Lowest level of a quantum-well structure with 450 meV barriers

In this cross-section the outer rectangles reach to infinity. The inner columns are 4, 3 and 8 nm wide, and the inner rows, from the top, 3, 6 and 6 nm high.

  1    2    3    4    5
  6   [7]  [8]  [9]  10
 11  [12]  13  [14] [15]
 16  [17] [18] [19]  20
 21   22   23   24   25

Brackets mark the well material, with V = 0 and effective mass m = 0.025. Elsewhere V = 450 meV and m = 0.067. Bound the lowest level E of −∇·c∇ + V in the plane, where c = (38.1/m) meV·nm², and its binding energy below the continuum of the quantum wells. Then bound the probabilities of some well-occupied rectangles.

Bounds, including those on the binding energy and probabilities, are rounded outwards (lower ones down, upper ones up). Gaps, binding energies and the probabilities' ranges come from the printed bounds.

In meV and nm, c = 1524 in the well and 568.7 outside. Motion along any one column or row costs at least that line's one-dimensional lowest level ε.

line | well widths | ε ≥
column 1, 6, 11, 16, 21 | no well | 450
column 2, 7, 12, 17, 22 | 15 nm | 34.5
column 3, 8, 13, 18, 23 | 3 nm and 6 nm | 112.2
column 4, 9, 14, 19, 24 | 15 nm | 34.5
column 5, 10, 15, 20, 25 | 6 nm | 112.2
row 1, 2, 3, 4, 5 | no well | 450
row 6, 7, 8, 9, 10 | 15 nm | 34.5
row 11, 12, 13, 14, 15 | 4 nm and unbounded | 0
row 16, 17, 18, 19, 20 | 15 nm | 34.5
row 21, 22, 23, 24, 25 | no well | 450

The outermost lines put the continuum's edge between 112.271 and 112.272. With ε as the potential along the other axis, and the smaller c throughout, the adiabatic bound is E ≥ 62.4 by columns and 30.9 by rows. Hard walls around an 8×15 nm rectangle give E ≤ 1524×289π²/14400 ≤ 301.9, too high to show binding.

Hersch's method gives each shared border its own number p, and adds p∫ψ² over that border to the energy on one side and −p∫ψ² on the other, which changes nothing in total. Each rectangle then separates into intervals with these Robin coefficients at their ends (c∂ψ/∂n + pψ = 0), and E is at least the lowest rectangle's level. The table gives each interval's two coefficients and its ground state, with rounded constants and coordinates measured within the rectangle, and adds up the exact levels, each rounded down.

rectangle | x ends: ground state | y ends: ground state | level ≥
1 | (open, −330): exp(0.580x) | (−315, open): exp(−0.554y) | 450 − 191.6 − 174.5 = 83.9
2 | (330, −105): sinh(0.0735x + 0.13) | (−455, open): exp(−0.800y) | 450 − 3.1 − 364.1 = 82.8
3 | (105, −120): cosh(0.221x + 1.2) | (−435, open): exp(−0.765y) | 450 − 27.9 − 332.8 = 89.3
4 | (120, 290): sin(0.234(8−x) + 0.43) | (−475, open): exp(−0.835y) | 450 + 31.1 − 396.8 = 84.3
5 | (−290, open): exp(−0.510x) | (−350, open): exp(−0.615y) | 450 − 147.9 − 215.5 = 86.6
6 | (open, −470): exp(0.827x) | (−80, 315): sin(0.205(3−y) + 0.35) | 450 − 388.5 + 23.8 = 85.3
7 | (470, −245): sinh(0.103x + 0.35) | (−35, 455): cos(0.257y + 0.089) | −16.2 + 100.6 = 84.4
8 | (245, −330): cosh(0.238x + 0.82) | (150, 435): cos(0.332y − 0.29) | −86.1 + 168.4 = 82.3
9 | (330, 185): cos(0.182x − 0.87) | (−185, 475): sin(0.146(3−y) + 0.44) | 50.6 + 32.7 = 83.3
10 | (−185, open): exp(−0.325x) | (−415, 350): cosh(0.731(3−y) + 1.2) | 450 − 60.2 − 304.2 = 85.6
11 | (open, −455): exp(0.800x) | (−40, 80): sin(0.0400(6−y) + 0.28) | 450 − 364.1 + 0.9 = 86.8
12 | (455, 175): cos(0.292x − 0.80) | (−220, 35): cosh(0.175(6−y) + 0.13) | 130.3 − 46.5 = 83.8
13 | (−175, −370): cosh(0.702x − 0.47) | (−200, −150): cosh(0.388(6−y) − 0.83) | 450 − 280.3 − 85.8 = 83.9
14 | (370, 170): cos(0.184x − 0.92) | (35, 185): cos(0.143y − 0.16) | 51.3 + 31.3 = 82.6
15 | (−170, open): exp(−0.112x) | (355, 415): cos(0.258y − 0.73) | −19.0 + 101.3 = 82.3
16 | (open, −475): exp(0.835x) | (295, 40): sin(0.238y + 0.43) | 450 − 396.8 + 32.2 = 85.4
17 | (475, −220): sinh(0.0509x + 0.16) | (465, 220): cos(0.241y − 0.90) | −4.0 + 88.2 = 84.2
18 | (220, −155): sinh(0.0211x + 0.15) | (455, 200): cos(0.235y − 0.90) | −0.7 + 84.3 = 83.6
19 | (155, 285): cos(0.171x − 0.54) | (470, −35): sin(0.159y + 0.48) | 44.5 + 38.3 = 82.8
20 | (−285, open): exp(−0.501x) | (115, −355): cosh(0.625y + 0.34) | 450 − 142.9 − 221.9 = 85.2
21 | (open, −345): exp(0.607x) | (open, −295): exp(0.519y) | 450 − 209.4 − 153.1 = 87.5
22 | (345, −75): sin(0.153x + 0.25) | (open, −465): exp(0.818y) | 450 + 13.3 − 380.3 = 83.0
23 | (75, −50): sin(0.0541x + 0.39) | (open, −455): exp(0.800y) | 450 + 1.6 − 364.1 = 87.5
24 | (50, 440): sin(0.212(8−x) + 0.27) | (open, −470): exp(0.827y) | 450 + 25.5 − 388.5 = 87.0
25 | (−440, open): exp(−0.774x) | (open, −115): exp(0.202y) | 450 − 340.5 − 23.3 = 86.2

Hence E ≥ 82.3, set by rectangles 8 and 15. Subdividing tightens this. Each row below uses the optimal p on its grid for the lower bound, and Rayleigh–Ritz with piecewise biquadratic functions for the upper one. Those end in exponential tails.

parts per inner side | per open side | numbers p | lower | upper | gap/binding | time
1 | 1 | 40 | 83.05 | 93.54 | 42% | 5 ms
2 | 2 | 180 | 85.86 | 87.52 | 6.6% | 20 ms
4 | 4 | 760 | 86.68 | 87.13 | 1.8% | 50 ms
8 | 8 | 3120 | 86.96 | 87.08 | 0.48% | 0.3 s
16 | 17 | 13284 | 87.039 | 87.071 | 0.13% | 2.9 s

It binds by 25.200 to 25.233 meV (the table divides by the first), where the adiabatic bound allows 49.9 and the certificate 30.0.

Add a potential ±v where the ground state has probability P. As a trial state it gives E(±v) ≤ E ± vP, so with E ≤ 87.071, Hersch's lower bounds on E(+v) and E(−v) confine P.

place | v | E(+v) ≥ | E(−v) ≥ | proved range of P | best trial state
14 | 5 | 88.707 | 85.166 | 32.7% to 38.1% | 35.4%
19 | 5 | 88.148 | 85.719 | 21.5% to 27.1% | 24.3%
15 | 5 | 87.664 | 86.182 | 11.8% to 17.8% | 14.8%
9 | 5 | 87.320 | 86.588 | 4.9% to 9.7% | 7.3%
the barrier | 5 | 87.331 | 86.585 | 5.2% to 9.8% | 7.5%